The transverse-field Ising model on a trivalent cage of 2 quadrilaterals and 8 pentagons, at Γ = 1.5

With Pauli matrices on 16 sites, H = C − Γ Σ Xᵢ and C = Σ J ZᵢZⱼ over 24 bonds:
J = 1 on the path 1–2–…–16, 1–4, 1–7, 2–9, 3–11, 5–12, 6–14, 8–15, 10–16, 13–16
Bound the lowest energy E₀.

Bounds are rounded outwards (lower ones down, upper ones up), and the values g(b) are rounded down before they are summed. Errors come from the printed bounds.

C is least, −16, in 28 configurations, such as {1,3,5,6,8,10,13,15} down, which frustrates 2–9, 5–6, 8–15, 11–12. So −16 − 16×1.5 = −40 ≤ E₀ ≤ −24, the energy with every X = 1. Give each site half of its bonds' energy, of size at most ½Σ|J|. Xᵢ anticommutes with that, so E₀ ≥ −16×√(1.5² + 1.5²) ≥ −33.942. That ignores frustration. Sharing out only 0.9C, and bounding the rest by C's minimum, E₀ ≥ −0.1×16 − 16×√(1.5² + 1.35²) ≥ −33.889.

No off-diagonal element is positive, so E₀ ≥ min Hψ/ψ over configurations, for any ψ > 0 (Barta). Take ψ = r^(C/2) with r = 0.762. If flipping site i raises C by 2bᵢ, then Hψ/ψ = Σ g(bᵢ) with g(b) = −b/2 − 1.5×0.762ᵇ, which is at least −2.164 at b = 3, −1.643 at 1, −1.469 at −1, −1.891 at −3. The worst configuration at 7 of the 19 values of C:
C | configurations | down spins of the worst | Hψ/ψ
−16 | 28 | {1,3,5,6,8,10,13,15} | 8g(3) + 8g(1) ≥ −30.456
−14 | 176 | {1,3,5,6,9,13,15} | 8g(3) + 6g(1) + 2g(−1) ≥ −30.108
−12 | 592 | {1,3,6,8,10,12} | 8g(3) + 4g(1) + 4g(−1) ≥ −29.76
−4 | 7472 | {1,3,5,7,9,11} | 4g(3) + 8g(1) + 4g(−3) ≥ −29.364
2 | 9968 | {1,2,4,6,8} | 3g(3) + 5g(1) + 3g(−1) + 5g(−3) ≥ −28.569
8 | 2556 | {1…5,7,9,11} | 8g(1) + 8g(−3) ≥ −28.272
24 | 2 | {} | 16g(−3) ≥ −30.256
The other 12 values of C give at least −29.562, so Barta's bound is E₀ ≥ −30.456.

The eigenvector certifies −28.14236 ≤ E₀ ≤ −28.14235. It has mean X ≈ 0.83, and weight ≈ 0.042 on the 28 minima of C. Optimized Barta and Rayleigh bounds, with sizes counted after symmetry, and errors from that upper end relative to the 4.14235 that it gains below −24:
  log ψ ∝ C (1 parameter, 0.1 s): −30.426 (55%) and −28.016 (3.1%)
  a weight per bond (3 parameters, 0.1 s): −30.305 (52%) and −28.030 (2.7%)
  + ZᵢZⱼ at distance 2 (7 parameters, 0.2 s): −28.836 (17%) and −28.127 (0.37%)
  + all ZᵢZⱼ (13 parameters, 0.3 s): −28.611 (11%) and −28.1365 (0.14%)
  + any function of each bᵢ (15 parameters, 0.4 s): −28.375 (5.6%) and −28.1402 (0.052%)
Minimizing ⟨H⟩ subject only to ⟨O†O⟩ ≥ 0 needs no enumeration. It gives −28.679 (13%; 41 moments) with O spanned by 1 and single Paulis, −28.679 (13%; 86 moments) with bond ZZ too and −28.234 (2.2%; 543 moments, 2 s) with all bond strings.

The two simple lower bounds at other fields, each retuned, with wC shared out among the sites and the rest bounded by C's minimum:
Γ | w | anticommutation ≥ | r | Barta ≥ | E₀ ≤
0.25 | 0.15 | −18.99 | 0.46 | −17.12 | −16.46
1 | 0.6 | −27.93 | 0.693 | −24.21 | −22.06
3 | 1 | −53.67 | 0.8587 | −51.81 | −50.03
10 | 1 | −161.79 | 0.9523 | −161.28 | −160.60